Completing the square for a cosh-type well on the line

(a) A particle on the line has H = −d²/dx² + V with V = (1/2) cosh⁴x − 4 sech⁴x (ħ²/2m = 1). E₀ is its lowest energy. Bound E₀ from below by factorizing H, and from above by a trial state.
(b) As in (a), with V = (1/2) cosh⁴x − 6 sech⁴x.
(c) As in (a), with V = (1/2) cosh⁴x − 10 sech⁴x.

Bounds are rounded outwards (lower ones down, upper ones up). Gaps, and the percentages by which bounds miss, come from the rounded numbers as printed.

(a) The ground state has no node, so work among even states. Put y = sech²x ∈ (0, 1], so that y′ = −2y tanh x, tanh²x = 1 − y and V = 1/(2y²) − 4y².

For real W(x), integrating ‖ψ′ + Wψ‖² by parts gives H = A†A + U, with A = d/dx + W and U = V + W′ − W². As A†A ≥ 0, E₀ ≥ inf U, and a number lies under U if the difference can be written with no negative term.

With W = a tanh x, U = 1/(2y²) − a² + (a² + a)y − 4y², and inf U is largest near a = 2.46. For W = (49/20) tanh x,
  W′ = 49y/20 and W² = 2401/400 − 2401y/400
  U = 1/(2y²) − 2401/400 + 3381y/400 − 4y²
  y²(U + 21/20) = 1/2 − 1981y²/400 + 3381y³/400 − 4y⁴ = (1 − y)[(y − 2/3)²(1057/1200 + 4y) + (293/2700 − 31y/300)] ≥ 0
so E₀ ≥ −21/20 = −1.05.

Upper bound. The mean energy of any trial state is at least E₀. The state ψ = (sech x)^a has ⟨yⁿ⁺¹⟩/⟨yⁿ⟩ = 2(a + n)/(2a + 2n + 1), and kinetic energy a²/(2a + 1). So ⟨H⟩ = a²/(2a + 1) + (2a − 1)(2a − 3)/(8(a − 1)(a − 2)) − 16a(a + 1)/((2a + 1)(2a + 3)), which has a minimum near a = 3.21, and a = 3 gives E₀ ≤ 9/7 + 15/16 − 64/21 = −277/336 < −0.824.

A more flexible state does better. Take ψ = (1 − y/2)φ with φ = sech⁴x, so that ψ′/φ = (3y − 4) tanh x. Averaging over the normalized φ², ⟨yⁿ⁺¹⟩/⟨yⁿ⟩ = 2(n + 4)/(2n + 9), so ⟨1/y²⟩ = 35/24, ⟨1/y⟩ = 7/6, ⟨y⟩ = 8/9, ⟨y²⟩ = 80/99, ⟨y³⟩ = 320/429 and ⟨y⁴⟩ = 896/1287. Then
  norm = ⟨1 − y + y²/4⟩ = 1 − 8/9 + 20/99 = 31/99
  kinetic = ⟨16 − 40y + 33y² − 9y³⟩ = 16 − 320/9 + 80/3 − 960/143 = 512/1287
  potential = ⟨1/(2y²) − 1/(2y) + 1/8 − 4y² + 4y³ − y⁴⟩ = 35/48 − 7/12 + 1/8 − 320/99 + 1280/429 − 896/1287 = −13879/20592
and E₀ ≤ (512/1287 − 13879/20592)/(31/99) = −5687/6448 < −0.881.

So −1.050 ≤ E₀ ≤ −0.881, a gap of 6.5% of the zero-point energy (2.60). Numerically (uncertified) E₀ ≈ −0.9015. On the same scale the lower bound misses it by 5.7%, and the upper bounds −0.824 and −0.881 by 3.0% and 0.79%. In the numerical state, ⟨A†A⟩ makes up 33% of E₀ + 21/20 and ⟨U + 21/20⟩ the other 67%.

(b) Put y = sech²x ∈ (0, 1], so that y′ = −2y tanh x, tanh²x = 1 − y and V = 1/(2y²) − 6y².

With W = a tanh x, U = 1/(2y²) − a² + (a² + a)y − 6y², and inf U is largest near a = 2.97. For W = (74/25) tanh x,
  W′ = 74y/25 and W² = 5476/625 − 5476y/625
  U = 1/(2y²) − 5476/625 + 7326y/625 − 6y²
  y²(U + 127/50) = 1/2 − 7777y²/1250 + 7326y³/625 − 6y⁴ = (1 − y)[6y(y − 3/5)² + (6889/5000)(y − 50/83)² + 503y²/5000] ≥ 0
so E₀ ≥ −127/50 = −2.54.

Upper bound. The state ψ = (sech x)^a has ⟨yⁿ⁺¹⟩/⟨yⁿ⟩ = 2(a + n)/(2a + 2n + 1), and kinetic energy a²/(2a + 1). So ⟨H⟩ = a²/(2a + 1) + (2a − 1)(2a − 3)/(8(a − 1)(a − 2)) − 24a(a + 1)/((2a + 1)(2a + 3)), which has a minimum near a = 3.42, and a = 7/2 gives E₀ ≤ 49/32 + 4/5 − 189/40 = −383/160 < −2.393.

A more flexible state does better. Take ψ = (1 − 2y/5)φ with φ = sech⁴x, so that ψ′/φ = (12y/5 − 4) tanh x. Averaging over the normalized φ², ⟨yⁿ⁺¹⟩/⟨yⁿ⟩ = 2(n + 4)/(2n + 9), so ⟨1/y²⟩ = 35/24, ⟨1/y⟩ = 7/6, ⟨y⟩ = 8/9, ⟨y²⟩ = 80/99, ⟨y³⟩ = 320/429 and ⟨y⁴⟩ = 896/1287. Then
  norm = ⟨1 − 4y/5 + 4y²/25⟩ = 1 − 32/45 + 64/495 = 23/55
  kinetic = ⟨16 − 176y/5 + 624y²/25 − 144y³/25⟩ = 16 − 1408/45 + 3328/165 − 3072/715 = 752/1287
  potential = ⟨1/(2y²) − 2/(5y) + 2/25 − 6y² + 24y³/5 − 24y⁴/25⟩ = 35/48 − 7/15 + 2/25 − 160/33 + 512/143 − 7168/10725 = −4973/3120
and E₀ ≤ (752/1287 − 4973/3120)/(23/55) < −2.414.

So −2.540 ≤ E₀ ≤ −2.414, a gap of 4.1% of the zero-point energy (3.07). Numerically (uncertified) E₀ ≈ −2.4267. On the same scale the lower bound misses it by 3.7%, and the upper bounds −2.393 and −2.414 by 1.1% and 0.41%. In the numerical state, ⟨A†A⟩ makes up 18% of E₀ + 127/50 and ⟨U + 127/50⟩ the other 82%.

(c) Put y = sech²x ∈ (0, 1], so that y′ = −2y tanh x, tanh²x = 1 − y and V = 1/(2y²) − 10y².

With W = a tanh x, U = 1/(2y²) − a² + (a² + a)y − 10y², and inf U is largest near a = 3.77. For W = (94/25) tanh x,
  W′ = 94y/25 and W² = 8836/625 − 8836y/625
  U = 1/(2y²) − 8836/625 + 11186y/625 − 10y²
  y²(U + 287/50) = 1/2 − 10497y²/1250 + 11186y³/625 − 10y⁴ = (1 − y)[(y − 1/2)²(2 + 10y) + 64y²/625] ≥ 0
so E₀ ≥ −287/50 = −5.74.

With W = (a + by²) tanh x, U = 1/(2y²) − a² + (a² + a)y − (2ab + 4b + 10)y² + (2ab + 5b)y³ − b²y⁴ + b²y⁵, and inf U is largest near a = 3.55 and b = 0.338. For W = (89/25 + 8y²/25) tanh x,
  W′ = 89y/25 − 32y²/25 + 8y³/5 and W² = 7921/625 − 7921y/625 + 1424y²/625 − 1424y³/625 + 64y⁴/625 − 64y⁵/625
  U = 1/(2y²) − 7921/625 + 10146y/625 − 8474y²/625 + 2424y³/625 − 64y⁴/625 + 64y⁵/625
  y²(U + 281/50) = 1/2 − 8817y²/1250 + 10146y³/625 − 8474y⁴/625 + 2424y⁵/625 − 64y⁶/625 + 64y⁷/625 = (1 − y)[(y − 2/3)²[y(1 − y)(7976/1875 + 448y/1875 + 64y²/625) + 2254y/16875 + 54712/50625] + (17929/911250 − 911y/101250)] ≥ 0
so E₀ ≥ −281/50 = −5.62.

Upper bound. The state ψ = (sech x)^a has ⟨yⁿ⁺¹⟩/⟨yⁿ⟩ = 2(a + n)/(2a + 2n + 1), and kinetic energy a²/(2a + 1). So ⟨H⟩ = a²/(2a + 1) + (2a − 1)(2a − 3)/(8(a − 1)(a − 2)) − 40a(a + 1)/((2a + 1)(2a + 3)), which has a minimum near a = 3.94, and a = 4 gives E₀ ≤ 16/9 + 35/48 − 800/99 = −981/176 < −5.5738.

So −5.6200 ≤ E₀ ≤ −5.5738, a gap of 1.2% of the zero-point energy (3.92). Numerically (uncertified) E₀ ≈ −5.58139. On the same scale the lower bounds −5.7400 and −5.6200 miss it by 4.0% and 0.98%, and the upper by 0.19%. In the numerical state, and for the last W, ⟨A†A⟩ makes up 18% of E₀ + 281/50 and ⟨U + 281/50⟩ the other 82%.